Checking a proposed bound for six Pauli strings on three qubits

Each site has a spin ½ with Pauli matrices X, Y, Z, and a string is a product of these. A bound on the lowest eigenvalue E₀ is claimed by adding the numbered lines. Is the proof sound, and is the claim true?
  (a) H = 2X₂ + 3Z₂ + 2X₁X₃ − 4Y₁Y₃ + X₁X₂X₃ + 4Z₁Z₂Z₃
    (1) 2X₂ + 2X₁X₃ + X₁X₂X₃ ≥ −3, as the strings commute, and their product keeps the three terms from all being negative
    (2) 3Z₂ ≥ −3
    (3) 4Z₁Z₂Z₃ ≥ −4
    (4) −4Y₁Y₃ ≥ −4
    Claim: E₀ ≥ −14
  (b) H = X₂ − Z₂ − X₁X₃ + Y₁Y₃ + X₁X₂X₃ + Z₁Z₂Z₃
    (1) X₂ − Z₂ ≥ −√2, as these anticommute
    (2) −X₁X₃ ≥ −1
    (3) X₁X₂X₃ + Z₁Z₂Z₃ ≥ −√2, as these anticommute
    (4) Y₁Y₃ ≥ −1
    Claim: E₀ ≥ −2 − 2√2
  (c) H = X₂ − 2Z₂ + X₁X₃ − Y₁Y₃ − X₁X₂X₃ − Z₁Z₂Z₃
    (1) X₂ + X₁X₃ − X₁X₂X₃ ≥ −1, as one term is frustrated
    (2) −2Z₂ ≥ −2
    (3) −Z₁Z₂Z₃ ≥ −1
    (4) −Y₁Y₃ ≥ −1
    Claim: E₀ ≥ −5
  (d) H = X₂ − Z₂ − X₁X₃ + Y₁Y₃ + X₁X₂X₃ − Z₁Z₂Z₃
    (1) X₂ − Z₂ + X₁X₂X₃ ≥ −√3, as these anticommute
    (2) −X₁X₃ ≥ −1
    (3) −Z₁Z₂Z₃ ≥ −1
    (4) Y₁Y₃ ≥ −1
    Claim: E₀ ≥ −3 − √3

Proved bounds are rounded outwards (lower ones down, upper ones up). Percentages come from the rounded numbers as printed.

(a) Line by line:
(1) (X₂)(X₁X₃) = X₁X₂X₃, so when the first two terms are negative the third is positive. The cheapest term to give up leaves −3.
(2) (3Z₂)² = 9, so the minimum is −3.
(3) (4Z₁Z₂Z₃)² = 16, so the minimum is −4.
(4) (−4Y₁Y₃)² = 16, so the minimum is −4.
The left sides add up to H. So the proof is sound, and E₀ ≥ −14.

For an upper bound, take the state (unnormalized, with Z = 1 on ↑):
  |↑↓↑⟩ − |↓↓↓⟩ on sites 1, 2 and 3, with ⟨X₂⟩ = ⟨X₁X₂X₃⟩ = 0, ⟨Z₂⟩ = ⟨X₁X₃⟩ = ⟨Z₁Z₂Z₃⟩ = −1, ⟨Y₁Y₃⟩ = 1
This gives ⟨H⟩ = 3·(−1) + 2·(−1) − 4 + 4·(−1) = −13.

Hence −14 ≤ E₀ ≤ −13, a gap of 7.7% of the trial energy's depth below the spectrum's mean (at 0). Numerically (uncertified) E₀ ≈ −13.0711, so the lower bound has 93% of the slack.

(b) Line by line:
(1) (X₂ − Z₂)² = 2, so the minimum is −√2.
(2) (−X₁X₃)² = 1, so the minimum is −1.
(3) (X₁X₂X₃ + Z₁Z₂Z₃)² = 2, so the minimum is −√2.
(4) (Y₁Y₃)² = 1, so the minimum is −1.
The left sides add up to H. So the proof is sound, and E₀ ≥ −2 − 2√2 ≥ −4.8285.

For an upper bound, take the state with X₂ = Y₁Y₃ = −1, X₁X₃ = 1. Only products of the fixed strings have nonzero means, so ⟨Z₂⟩ = ⟨Z₁Z₂Z₃⟩ = 0, ⟨X₁X₂X₃⟩ = −1. This gives ⟨H⟩ = −1 − 1 − 1 − 1 = −4.

Hence −4.8285 ≤ E₀ ≤ −4, a gap of 21% of the trial energy's depth below the spectrum's mean (at 0). Numerically E₀ ≈ −4.0000, so the lower bound has all of the slack.

(c) Line by line:
(1) (X₂)(X₁X₃) = X₁X₂X₃, so when the first two terms are negative the third is negative too. The least value is −3, not −1.
(2) (−2Z₂)² = 4, so the minimum is −2.
(3) (−Z₁Z₂Z₃)² = 1, so the minimum is −1.
(4) (−Y₁Y₃)² = 1, so the minimum is −1.
The left sides add up to H. With line (1) corrected, the argument proves only E₀ ≥ −3 − 2 − 1 − 1 = −7, against the claimed −5.

For an upper bound, take these blocks side by side:
  |↑↑⟩ − |↓↓⟩ on sites 1 and 3, with ⟨X₁X₃⟩ = −1, ⟨Y₁Y₃⟩ = ⟨Z₁Z₃⟩ = 1
  3|↑⟩ − |↓⟩ on site 2, with ⟨X₂⟩ = −3/5, ⟨Z₂⟩ = 4/5
A term's mean is the product of its parts' means in the blocks. This gives ⟨H⟩ = −3/5 − 2·(4/5) − 1 − 1 − (−1)·(−3/5) − 4/5 = −28/5 = −5.6. That is below the claimed bound, so the claim is false.

Hence −7 ≤ E₀ ≤ −5.6, a gap of 25% of the trial energy's depth below the spectrum's mean (at 0). Numerically E₀ ≈ −5.6056, so the lower bound has over 99% of the slack.

(d) Line by line:
(1) X₂ and X₁X₂X₃ commute, and leave the cross term 2(X₂)(X₁X₂X₃) = 2X₁X₃. The square is 3 + 2X₁X₃, so the minimum is −√5, not −√3.
(2) (−X₁X₃)² = 1, so the minimum is −1.
(3) (−Z₁Z₂Z₃)² = 1, so the minimum is −1.
(4) (Y₁Y₃)² = 1, so the minimum is −1.
The left sides add up to H. With line (1) corrected, the argument proves only E₀ ≥ −√5 − 1 − 1 − 1 = −3 − √5 ≥ −5.2361, against the claimed −3 − √3 ≈ −4.7321.

For an upper bound, take these blocks side by side:
  |↑↑⟩ + |↓↓⟩ on sites 1 and 3, with ⟨X₁X₃⟩ = ⟨Z₁Z₃⟩ = 1, ⟨Y₁Y₃⟩ = −1
  5|↑⟩ − 2|↓⟩ on site 2, with ⟨X₂⟩ = −20/29, ⟨Z₂⟩ = 21/29
This gives ⟨H⟩ = −20/29 − 21/29 − 1 − 1 − 20/29 − 21/29 = −140/29 ≤ −4.8275. That is below the claimed bound, so the claim is false.

Hence −5.2361 ≤ E₀ ≤ −4.8275, a gap of 8.5% of the trial energy's depth below the spectrum's mean (at 0). Numerically E₀ ≈ −4.8284, so the lower bound has over 99% of the slack.